Random springs in a harmonic honeycomb lattice with second neighbours: the zero-point energy

Atoms of mass 1 on the infinite honeycomb lattice with second neighbours (short bonds to first and long bonds to second neighbours) have one displacement x each. A site has 3 short bonds and 6 long bonds. A bond costs ½K(x_i − x_j)², with K = 4 (short) and 1 (long). Independently, with probability 1/2, each bond has its stiffness multiplied by 9.
Bound the quantum ground-state energy per atom, e, with ħ = 1.

Bounds and ranges, including those in percent, are rounded outwards (lower ends down, upper ends up). Gaps and other percentages come from the printed bounds.

Let ξ = 1 or 9 be the factor on a bond's stiffness, so that ξ_k = ⟨ξᵏ⟩ = 5, 41, 365, 3281. With D the force-constant matrix in mass-weighted coordinates, e = ½ tr √D per atom. This is 2.0546 to 2.0548 if every ξ = 1, and 6.1640 to 6.1642 if every ξ = 9. It is jointly concave in the ξ's and, as a trace norm, jointly convex in their square roots. By Jensen's inequality, the uniform crystal with ξ = 5 gives e ≤ 4.595, and that with ξ = 4 = ⟨√ξ⟩² gives e ≥ 4.109. The latter is also the energy of two pure domains, up to rounding.

At most μ₀ = 1 mode per atom can have ω > 0. The moments μ_k = tr Dᵏ per atom are sums over closed walks on the springs. Staying on one has the weight K(1/m_i + 1/m_j), and stepping to another at the same atom ±K/m. Using one bond j times brings a factor ξ_j:
μ₁ = 18ξ₁ = 90
μ₂ = 108ξ₂ + 270ξ₁² = 11178
μ₃ = 792ξ₃ + 4644ξ₁ξ₂ + 3012ξ₁³ = 1617600
μ₄ = 6192ξ₄ + 44640ξ₁ξ₃ + 19278ξ₂² + 105276ξ₁²ξ₂ + 19776ξ₁⁴ = 254458170

Now 2e sums ω over the modes, and μ_k sums ω²ᵏ. By Hölder's inequality, e ≤ ½√(μ₀μ₁) ≤ 4.7435 and e ≥ ½√(μ₁³/μ₂) ≥ 4.0378. Polynomials that are nonnegative for ω ≥ 0 and have no odd power beyond ω, summed over the modes, do better:
(ω − 7)²(ω − 12)²(ω² + 38ω + 445) = ω⁶ − 470ω⁴ + 121165ω² − 1152312ω + 3139920 ≥ 0, so 2304624e ≤ 3139920μ₀ + 121165μ₁ − 470μ₂ + μ₃, or e ≤ 4.5165.
ω(ω − 8)²(ω − 13)²(545ω³ + 22890ω² + 342889ω + 1926288) = 545ω⁸ − 264786ω⁶ + 47542065ω⁴ − 4705338560ω² + 20834731008ω ≥ 0, so 41669462016e ≥ 4705338560μ₁ − 47542065μ₂ + 264786μ₃ − 545μ₄, or e ≥ 4.3603.

Such polynomials with n double roots need the moments up to μ_2n, and the best roots are Gauss nodes. The moments are exact, from an expansion in the fluctuations of ξ with the listed number of terms.
n | μ_2n/μ_(2n−1) | terms | e ≥ | e ≤ | gap/upper bound | seconds from n − 1 to n
2 | 157 | 493 | 4.3606 | 4.5141 | 3.4% | 0.004
3 | 171 | 8524 | 4.4298 | 4.4863 | 1.3% | 0.02
4 | 179 | 140590 | 4.4507 | 4.4781 | 0.61% | 0.7
5 | 185 | 2260952 | 4.4597 | 4.4748 | 0.34% | 15
In all, 4.4597 ≤ e ≤ 4.4748.

The random mixture lies 8.5% to 8.9% above two pure domains. At other probabilities, with n = 4:
probability | μ₁ | μ₂ | e ≥ | e ≤ | excess over domains
0.1 | 32.4 | 1846.8 | 2.592 | 2.633 | 5.1% to 6.8%
0.25 | 54 | 4698 | 3.358 | 3.398 | 8.9% to 10.3%
0.75 | 126 | 19818 | 5.3633 | 5.3827 | 4.4% to 4.8%
0.9 | 147.6 | 26038.8 | 5.8495 | 5.8656 | 1.6% to 2.0%